Enclosing the natural occupation numbers of 3-aminophenol

3-Aminophenol, C₆H₇NO, is the planar ring C(OH)–CH–C(NH₂)–CH–CH–CH, numbered 1 to 6 in that order, with O7 on C1 and N8 on C3. The ring atoms lie on a circle in the yz plane, with z pointing from its centre to C1 and numbers increasing from +z towards +y, and outside bonds are radial (120° angles within substituents, O–H turned towards the next ring atom). It has C1–C2 = 1.41, C2–C3 = 1.41, C3–C4 = 1.41, C4–C5 = 1.39, C5–C6 = 1.40, C6–C1 = 1.40, C1–O7 = 1.35, C3–N8 = 1.38, O–H = 0.97, C–H = 1.09 and N–H = 1.01 Å. Ĥ is the Coulomb Hamiltonian of 10 π electrons (48 more are frozen) in 8 orbitals: π₁² π₂² π₃² π₄² π₅² of Hartree–Fock (RHF) in cc-pVDZ, and the 3 virtual π combinations closest to the STO-3G space. Its rounded integrals define a finite-basis problem, not the continuum one. Energies are in mEh, with totals counted from E(RHF) = −360.617 Eh. The Fock levels are π₁ −582 (61% on O7), π₂ −516 (38% on N8), π₃ −424 (32% on N8), π₄ −316 (42% on C2), π₅ −277 (32% on C6), π₆ 250 (36% on C5), π₇ 268 (34% on C3) and π₈ 478. Percentages are uncertified weights of orbitals on atoms and, below, of vectors in excitations i → a of the RHF determinant (only the largest are listed).

ψ is the lowest of 1176 ¹A′ states (in Cs), and n₁ ≥ … ≥ n₈ are the eigenvalues of its spin-summed one-electron density matrix. Given sharp floors L under its energy and β under the next level, bound them from the energies E and occupations of trial states φ: the normalized Møller–Plesset wavefunctions through a given order. Bounds are rounded outwards. Widths are taken from the printed bounds; other table entries, intermediate steps and diagnostics use unrounded values.

As an exception, sums of occupations come from their rounded bounds. The margin (±) from Weyl's inequality is rounded up.

The second ¹A′ level (49% π₅ → π₆), rounded down, is β = 177. A verified Cholesky factorization of Ĥ − β plus a rank-one term proves that only ψ lies below it (this step needs the whole matrix, and is not timed below). A converged Temple bound gives L ≈ −61.4492. By Eckart, the angle between φ and ψ has sin²θ ≤ (E − L)/(β − L). Half of any orbital's occupation is a probability, sin²α, and no measurement separates two states by more than their angle, so α moves by at most θ. By min–max this holds for each n_k.

Order 2 lies 4.0961 above L, so θ ≤ arcsin √(4.0961/238.449) ≈ 0.1315. Its n₆ = 0.0436 has α = 0.1481, so ψ's lies between 2 sin²(0.1481 − θ) and 2 sin²(0.1481 + θ), in [0.0005, 0.1523]. Its n₅ = 1.9603 has α = 1.4294, so ψ's lies between 2 sin²(1.4294 − θ) and 2 sin²(1.4294 + θ), in [1.854, 2]. Weyl's inequality with the trace distance gives only n₆ = 0.0436 ± 0.263, which does not even prove it positive. The last column divides by the uncertified true n₆ = 0.0723.
φ | dimension | ms to find φ | E − L | θ ≤ | true θ (uncertified) | n₅ of φ | of ψ | n₆ of φ | of ψ | width/n₆
RHF | 1 | <0.1 | 61.4 | 0.533 | 0.29 | 2 | [1.484, 2] | 0 | [0, 0.516] | 7.1
order 1 | 136 | 1 | 13.2 | 0.238 | 0.15 | 1.9773 | [1.772, 2] | 0.0246 | [0, 0.233] | 3.2
order 2 | 901 | 2 | 4.10 | 0.132 | 0.087 | 1.9603 | [1.854, 2] | 0.0436 | [0.0005, 0.1523] | 2.1
order 3 | 1176 | 3 | 1.31 | 0.0742 | 0.049 | 1.9488 | [1.891, 1.986] | 0.0556 | [0.017, 0.115] | 1.4
order 4 | 1176 | 4 | 0.406 | 0.0413 | 0.027 | 1.9413 | [1.910, 1.966] | 0.0630 | [0.037, 0.095] | 0.80
order 6 | 1176 | 5 | 0.0336 | 0.0119 | 0.0072 | 1.9342 | [1.925, 1.943] | 0.0698 | [0.061, 0.079] | 0.25
order 8 | 1176 | 7 | 0.00205 | 0.00294 | 0.0016 | 1.9321 | [1.9299, 1.9343] | 0.0718 | [0.0696, 0.0741] | 0.062

With order 8's θ ≤ 0.00294:
occupation | φ's natural orbital | in φ | α | in ψ
n₁ | 78% π₁ | 1.9990 | 1.5481 | [1.99868, 1.99923]
n₂ | 60% π₂ | 1.9978 | 1.5377 | [1.99741, 1.99819]
n₃ | 48% π₃ | 1.9698 | 1.4475 | [1.9683, 1.9712]
n₄ | 86% π₅ | 1.9342 | 1.3884 | [1.9320, 1.9363]
n₅ | 91% π₄ | 1.9321 | 1.3855 | [1.9299, 1.9343]
n₆ | 100% π₆ | 0.0718 | 0.1907 | [0.0696, 0.0741]
n₇ | 100% π₇ | 0.0658 | 0.1824 | [0.0637, 0.0680]
n₈ | 100% π₈ | 0.0295 | 0.1217 | [0.0280, 0.0309]

The weak occupations, from n₆ on, add up to [0.161, 0.173], while 10 less the others gives [0.160, 0.174]. Between 0.02 and 1.98, a common rule for choosing active orbitals, lie n₃ to n₈, and provably no others. Lowering L by 0.1 would widen n₆ to [0.057, 0.089], by 1 to [0.031, 0.128] and by 10 to [0, 0.293].